Do 4dσ and 4fσ cross in FH⁹⁺?

An electron in ℝ³ has H = −½Δ − 9/r_A − 1/r_B in atomic units, with A and B fixed R apart. In ξ = (r_A+r_B)/R and η = (r_B−r_A)/R, the level 4dσ has axial angular momentum m = 0, one node in ξ and 2 nodes in η, and 4fσ has m = 0, no node in ξ and 3 nodes in η (the names are those of the united atom). Are their energies E(R) ever equal?

Bounds are rounded outwards (lower ones down, upper ones up). The column "apart by at least" and the percentage come from the printed bounds.

4dσ starts from charge 10's 4d as −25/8 − (15/56)R². 2sσ, 3pσ and 4dσ never cross, so at large R they end at −81/8 (n = 2 on A), −9/2 (n = 3 on A) and −81/32 (n = 4 on A), 4dσ with parabolic numbers n₁ = 1, n₂ = 2. There it is about −81/32 − 1/R − 2/(3R²).
4fσ starts from charge 10's 4f as −25/8 − (5/56)R². 1sσ, 2pσ, 3dσ and 4fσ never cross, so at large R they end at −81/2 (n = 1 on A), −81/8 (n = 2 on A), −9/2 (n = 3 on A) and −81/32 (n = 4 on A), 4fσ with parabolic numbers n₁ = 0, n₂ = 3. There it is about −81/32 − 1/R − 2/R².
These series put 4dσ lower at small R and 4fσ lower at large R.

With E = −2p²/R², 2r_Ar_B(H−E) is the sum of X = −∂(ξ²−1)∂ + p²(ξ²−1) − 10Rξ on ξ > 1 and Y = −∂(1−η²)∂ + p²(1−η²) − 8Rη on |η| < 1. 4dσ pairs X's second eigenvalue α with Y's third β, and 4fσ the lowest with the fourth. As α + β grows with p and vanishes at the level, a level is above a trial energy exactly when its α + β > 0 there. On Laguerre and Legendre series, X and Y are diagonal plus a sum of squares. Dropping the squares beyond a cut gives exact floors under α and β, and zeroing the coefficients beyond it gives ceilings.
At R = 1 and p = 1.28, 4dσ has α ≤ −8.35 and β ≤ 8.27, so α + β ≤ −0.08; 4fσ has α ≥ −13.4 and β ≥ 13.5, so α + β ≥ 0.1. So 4dσ < −2(1.28/1)² < 4fσ.
At R = 1.5 and p = 1.95, 4dσ has α ≥ −9.8 and β ≥ 10.5, so α + β ≥ 0.7; 4fσ has α ≤ −15.6 and β ≤ 15.5, so α + β ≤ −0.1. So 4fσ < −2(1.95/1.5)² < 4dσ.
Hence they cross between 1 and 1.5. At 1.5, cuts at N Laguerre and L Legendre terms give:
N | L | 4fσ | 4dσ | apart by at least | time
3 | 5 | [−3.96, −3.21] | [−3.46, −3.11] | overlap | 10 ms
3 | 7 | [−3.478, −3.438] | [−3.214, −3.172] | 0.224 | 10 ms
4 | 9 | [−3.443, −3.442] | [−3.190, −3.189] | 0.252 | 10 ms

Bisecting [1, 1.5], with cuts that enclose each level to 1/30 of their difference before rounding:
R | 4dσ | 4fσ | lower | N, L (each the larger of the two levels')
1.2 | [−3.272, −3.271] | [−3.311, −3.310] | 4fσ | 4, 8
1.1 | [−3.293, −3.292] | [−3.274, −3.273] | 4dσ | 4, 8
1.15 | [−3.2832, −3.2830] | [−3.2917, −3.2914] | 4fσ | 4, 8
1.12 | [−3.2893, −3.2891] | [−3.2808, −3.2805] | 4dσ | 4, 8
1.14 | [−3.2853, −3.2851] | [−3.2878, −3.2877] | 4fσ | 4, 9
1.13 | [−3.2873, −3.2872] | [−3.2842, −3.2841] | 4dσ | 4, 9
1.135 | [−3.28623, −3.28622] | [−3.28594, −3.28592] | 4dσ | 5, 9
1.138 | [−3.2857, −3.2855] | [−3.2871, −3.2870] | 4fσ | 4, 9
A crossing lies in [1.135, 1.138], a range of 0.26%. The product RE falls as R grows, by the virial theorem, so the energy there is between 1.138×(−3.2857)/1.135 ≥ −3.295 and 1.135×(−3.2862)/1.138 ≤ −3.277, using long cuts for 4dσ's floor at 1.138 and its ceiling at 1.135.

There, uncertified, 4dσ has kinetic energy 3.05, ⟨ξ⟩ = 2.01 and ⟨η⟩ = −0.29 in its eigenfunctions of X and Y, and 4fσ has 3.70, 2.26 and −0.22, so the slopes differ by 0.65/1.14 ≈ 0.57. Both have m = 0, yet the non-crossing rule fails, because α is a further conserved quantity: about −8.83 for 4dσ and −14.0 for 4fσ.

Since RE falls, on a stretch [x, y] the difference 4dσ − 4fσ is at least (y × 4dσ's floor at y − x × 4fσ's ceiling at x)/y:
on [2.45, 3], (2.45×3.59 − 3×2.9)/3 ≥ 0.0318;
on [2.06, 2.45], (2.06×3.61 − 2.45×2.98)/2.45 ≥ 0.0553;
on [1.82, 2.06], (1.82×3.56 − 2.06×3.05)/2.06 ≥ 0.0952;
on [1.66, 1.82], (1.66×3.51 − 1.82×3.11)/1.82 ≥ 0.0914;
on [1.55, 1.66], (1.55×3.46 − 1.66×3.15)/1.66 ≥ 0.0807;
on [1.5, 1.55], (1.5×3.44 − 1.55×3.18)/1.55 ≥ 0.149.
That excludes a crossing from 1.5 to 3.